Nine protons and ten neutrons in the 0h11/2 shell with a Gaussian force: bounds on the lowest T = 1/2 level

Nine protons and ten neutrons occupy one j = 11/2 orbit, a finite basis of 24 states. In MeV,
H = −2 n₀ − 0.97 n₁ − 1.26 n₂ − 1.19 n₃ − 0.5 n₄ − 1.23 n₅ − 0.06 n₆ − 1.32 n₇ + 0.28 n₈ − 1.73 n₉ + 0.79 n₁₀ − 4.42 n₁₁,
where n_J counts the pairs of angular momentum J = 0, …, 11 (isospin 1 for even J, 0 for odd). The pair energies come, scaled and rounded, from an attraction ∝ exp(−r²/μ²) in even partial waves, and a repulsion half as strong in odd ones, with μ = 1.5 in units of the oscillator length. Bound E, the lowest of the 449 levels with isospin T = 1/2 and any total spin I.

Bounds are rounded outwards (lower ones down, upper ones up), and the certificate's collected terms down. Gaps and percentages come from the printed numbers.

⟨H⟩ depends only on the mean n_J ≥ 0, so minimizing it under any conditions that every state obeys bounds E from below. There are 19·18/2 = 171 pairs, so E ≥ 171·(−4.42) = −755.82. Written as a sum over pairs, T² fixes Y = n₀ + n₂ + n₄ + n₆ + n₈ + n₁₀ at T(T + 1)/2 + 3·19·17/8 = 243/2. These sum rules give −461.79, at n₀ = 243/2 and n₁₁ = 99/2.

The square of the rank-k multipole operator (k = 1, …, 11) can't be negative. Recoupled into pairs, it is G_k = 19 + 2 Σ R_k(J) n_J ≥ 0, with R_k(J) = −12(−1)^J{11/2 11/2 J; 11/2 11/2 k} (a 6j symbol). The isovector one (k ≥ 1) is G′_k = 57 + 2 (Σ_(J even) − 3 Σ_(J odd)) R_k(J) n_J ≥ 0. The five holes form pairs too. In a channel of w = 2J + 1 (singlet) or 3(2J + 1) (triplet) states, reordering the operators counts h_J = n_J + w(1 − 2·19/24) ≥ 0 of them, so n₀ ≥ 7/4, n₁ ≥ 7/4, n₂ ≥ 35/4, n₃ ≥ 49/12, n₄ ≥ 63/4, n₅ ≥ 77/12, n₆ ≥ 91/4, n₇ ≥ 35/4, n₈ ≥ 119/4, n₉ ≥ 133/12, n₁₀ ≥ 147/4 and n₁₁ ≥ 161/12. The SO(5) quasi-spin Casimir gives n₀ = [(19 − v)(11 − v)/4 + t(t + 1) − 3/4]/12 at seniority v and reduced isospin t. State counting allows (v, t) = (1, 1/2), (3, 3/2), (3, 1/2) and (5, 1/2), with n₀ = 15/4, 35/12, 8/3 and 7/4, so n₀ ≤ 15/4.

Of these 35 inequalities the minimum violates 23. Each step imposes the violated one that raises the bound most. Only the closest runners-up are named, and bounds come from the unrounded minima.
1. G₁₁ = 19 − (1352078 n₀ − 1144066 n₁ + 817190 n₂ − 490314 n₃ + 245157 n₄ − 100947 n₅ + 33649 n₆ − 8855 n₇ + 1771 n₈ − 253 n₉ + 23 n₁₀ − n₁₁)/676039 is −224 there. Imposing G₁₁ ≥ 0 gives E ≥ −244.30, at n₄ ≈ 41.40, n₆ ≈ 80.10 and n₁₁ = 99/2. In its place, G′₁₁ (which was −186) would give −291.40, G′₃ (which was −294) would give −320.45 and G′₁ (which was −437) would give −323.50.
2. G′₁ = 57 − (286 n₀ − 834 n₁ + 262 n₂ − 714 n₃ + 206 n₄ − 498 n₅ + 118 n₆ − 186 n₇ − 2 n₈ + 222 n₉ − 154 n₁₀ + 726 n₁₁)/143 is −320 there. Imposing G′₁ ≥ 0 gives E ≥ −190.25, at n₀ ≈ 20.79, n₁ ≈ 34.92, n₄ ≈ 100.71 and n₁₁ ≈ 14.58. In its place, G′₂ (which was −142) would give −190.67, n₉ ≥ 133/12 would give −214.49 and n₁₀ ≥ 147/4 would give −215.63.
3. G′₁₁ = 57 − (1352078 n₀ + 3432198 n₁ + 817190 n₂ + 1470942 n₃ + 245157 n₄ + 302841 n₅ + 33649 n₆ + 26565 n₇ + 1771 n₈ + 759 n₉ + 23 n₁₀ + 3 n₁₁)/676039 is −198 there. Imposing G′₁₁ ≥ 0 gives E ≥ −139.94, at n₀ ≈ 14.11, n₃ ≈ 10.27, n₅ ≈ 13.74, n₈ ≈ 107.39 and n₁₁ ≈ 25.49. In its place, G₁ (which was −211) would give −163.86.
4. Imposing n₉ ≥ 133/12 gives E ≥ −125.33, at n₀ ≈ 14.11, n₃ ≈ 11.50, n₅ ≈ 7.73, n₈ ≈ 107.39, n₉ = 133/12 and n₁₁ ≈ 19.19. In its place, n₇ ≥ 35/4 would give −134.43.
5. Imposing n₇ ≥ 35/4 gives E ≥ −119.71, at n₀ ≈ 13.99, n₃ ≈ 12.93, n₆ ≈ 5.17, n₇ = 35/4, n₈ ≈ 102.34, n₉ = 133/12 and n₁₁ ≈ 16.73. In its place, n₁₀ ≥ 147/4 would give −121.87.
6. Imposing n₁₀ ≥ 147/4 gives E ≥ −115.16, at n₀ ≈ 12.87, n₃ ≈ 12.93, n₆ ≈ 54.40, n₇ = 35/4, n₈ ≈ 17.48, n₉ = 133/12, n₁₀ = 147/4 and n₁₁ ≈ 16.73. In its place, G₂ (which was −43) would give −116.77.
7. Imposing n₅ ≥ 77/12 gives E ≥ −112.99, at n₀ ≈ 12.45, n₁ ≈ 2.18, n₃ ≈ 6.53, n₅ = 77/12, n₆ ≈ 72.30, n₇ = 35/4, n₉ = 133/12, n₁₀ = 147/4 and n₁₁ ≈ 14.54. In its place, G₉ (which was −58) would give −113.83.
8. Imposing n₈ ≥ 119/4 gives E ≥ −112.10, at n₀ ≈ 13.17, n₁ ≈ 4.10, n₃ ≈ 2.05, n₅ = 77/12, n₆ ≈ 41.83, n₇ = 35/4, n₈ = 119/4, n₉ = 133/12, n₁₀ = 147/4 and n₁₁ ≈ 17.10. In its place, G₉ (which was −57) would give −112.21.
9. Imposing n₀ ≤ 15/4 gives E ≥ −111.48, at n₀ = 15/4, n₁ ≈ 2.38, n₂ ≈ 2.76, n₃ ≈ 6.05, n₄ ≈ 48.49, n₅ = 77/12, n₇ = 35/4, n₈ = 119/4, n₉ = 133/12, n₁₀ = 147/4 and n₁₁ ≈ 14.82. In its place, n₂ ≥ 35/4 would give −111.64.
10. G₃ = 19 − (6006 n₀ + 4998 n₁ + 3198 n₂ + 1006 n₃ − 1058 n₄ − 2450 n₅ − 2730 n₆ − 1722 n₇ + 294 n₈ + 2358 n₉ + 2574 n₁₀ − 2178 n₁₁)/3003 is −2.5 there. Imposing G₃ ≥ 0 gives E ≥ −110.95, at n₀ = 15/4, n₁ ≈ 3.31, n₂ ≈ 15.51, n₃ ≈ 3.36, n₅ = 77/12, n₆ ≈ 35.74, n₇ = 35/4, n₈ = 119/4, n₉ = 133/12, n₁₀ = 147/4 and n₁₁ ≈ 16.58. In its place, G₁ (which was −19) would give −111.30.
11. G₅ = 19 − (14586 n₀ + 8466 n₁ − 102 n₂ − 5950 n₃ − 5695 n₄ − 307 n₅ + 4953 n₆ + 4269 n₇ − 2445 n₈ − 5625 n₉ + 4851 n₁₀ − 1089 n₁₁)/7293 is −22 there. Imposing G₅ ≥ 0 gives E ≥ −110.91, at n₀ = 15/4, n₁ ≈ 2.72, n₂ ≈ 11.05, n₃ ≈ 4.53, n₄ ≈ 16.09, n₅ = 77/12, n₆ ≈ 24.10, n₇ = 35/4, n₈ = 119/4, n₉ = 133/12, n₁₀ = 147/4 and n₁₁ ≈ 15.99. In its place, n₄ ≥ 63/4 would give −110.91.
12. G₁ = 19 − (286 n₀ + 278 n₁ + 262 n₂ + 238 n₃ + 206 n₄ + 166 n₅ + 118 n₆ + 62 n₇ − 2 n₈ − 74 n₉ − 154 n₁₀ − 242 n₁₁)/143 is −3.1 there. Imposing G₁ ≥ 0 gives E ≥ −110.40, at n₀ = 15/4, n₁ ≈ 2.30, n₂ ≈ 11.08, n₃ ≈ 4.76, n₄ ≈ 14.47, n₅ = 77/12, n₆ ≈ 24.09, n₇ = 35/4, n₈ ≈ 31.37, n₉ = 133/12, n₁₀ = 147/4 and n₁₁ ≈ 16.19.
13. Imposing n₄ ≥ 63/4 gives E ≥ −110.28, at n₀ = 15/4, n₁ ≈ 2.30, n₂ ≈ 10.71, n₃ ≈ 4.76, n₄ = 63/4, n₅ = 77/12, n₆ ≈ 23.85, n₇ = 35/4, n₈ ≈ 29.77, n₉ = 133/12, n₁₀ ≈ 37.67 and n₁₁ ≈ 16.19.
Now all 35 hold, and G′₁₁, n₁₀ ≥ 147/4 and n₈ ≥ 119/4 are no longer tight. For a certificate, subtract the conditions with rounded multipliers, collect terms, and give all 171 pairs the lowest coefficient:
H ≥ H − 0.19708 G₁₁ − 0.39672 G′₁ − 1.8156 h₉ − 1.0496 h₇ − 0.35755 h₅ − 0.30935 (15/4 − n₀) − 0.1814 G₃ − 0.0013387 G₅ − 0.21344 G₁ − 0.096184 h₄ − 3.1881 (Y − 243/2)
≥ 385.42520 − 2.89880 n₀ − 2.89886 n₁ − 2.89880 n₂ − 2.89886 n₃ − 2.89880 n₄ − 2.89885 n₅ − 2.89881 n₆ − 2.89890 n₇ − 2.89881 n₈ − 2.89884 n₉ − 2.89882 n₁₀ − 2.89886 n₁₁
≥ 385.42520 − 171·2.89890 ≥ −110.29. The unrounded certificate, which isn't printed, proves the stronger −110.28.
Leaving out one group at a time, the linear program falls to −114.14 without the G′_k, to −113.77 without the hole pairs, to −112.31 without the odd-rank G_k and to −110.42 without seniority, and can spare the even-rank G_k.

Trial states in this sector bound E from above. The one of seniority 1, with n_J ≈ 3.75, 1.90, 9.06, 4.44, 16.30, 6.98, 23.55, 9.52, 30.80, 12.06, 38.04, 14.60, gives E ≤ −103.46. The best T = 1/2 vector in 783 determinants (0.3 s), with n_J ≈ 2.42, 2.28, 11.13, 4.78, 16.97, 6.66, 22.96, 8.78, 29.77, 11.10, 38.25, 15.90, gives E ≤ −107.32. The best vector's excess of 2.97 MeV over −110.29 comes from the certificate's terms (multiplier times value in the unrounded state), led by 0.39672·3.84 for G′₁ (51%), 0.30935·1.33 for (15/4 − n₀) (14%), 0.19708·1.76 for G₁₁ (12%), 0.1814·1.34 for G₃ (8%) and 0.21344·0.692 for G₁ (5%).

For O of the form a†a†a† (T1) or a†a†a (T2), the three-body terms of O†O + OO† ≥ 0 cancel, which leaves 61 matrix conditions on the n_J, of size ≤ 12. Step 13 violates 15, above all T2 at rank 5/2 and isospin 1/2. With all 61, a minimum (uncertified) has n_J ≈ 3.00, 2.23, 11.18, 4.94, 16.32, 6.45, 23.32, 8.75, 29.75, 11.08, 37.93, 16.04.
conditions | E ≥ | gap | time
sum rules | −461.79 | 4453% | <1 ms
linear program | −110.28 | 37% | 10 ms
+ T1 | −110.28 | 37% | 50 ms
+ T2 | −108.96 | 21% | 0.1 s
Gaps to the upper bound are shares of the 7.96 MeV of binding below −99.36, the mean energy of all T = 1/2 states. So −108.96 ≤ E ≤ −107.32 MeV, with the lower bound from the T2 row, whose own certificate isn't printed.

Adding ⟨H⟩ ≤ −107.32 and extremizing each n_J encloses its mean in the true lowest state.
J | linear program | + T1, T2
0 | 1.75 to 3.75 | 1.75 to 3.75
1 | 1.75 to 3.33 | 1.75 to 3.17
2 | 8.75 to 13.55 | 8.99 to 12.60
3 | 4.08 to 5.89 | 4.08 to 5.70
4 | 15.75 to 20.89 | 15.75 to 19.46
5 | 6.41 to 8.28 | 6.41 to 7.58
6 | 22.75 to 27.48 | 22.75 to 25.81
7 | 8.75 to 10.71 | 8.75 to 9.83
8 | 29.75 to 34.22 | 29.75 to 32.97
9 | 11.08 to 12.71 | 11.08 to 12.04
10 | 36.75 to 40.91 | 36.75 to 39.41
11 | 15.10 to 16.98 | 15.37 to 16.31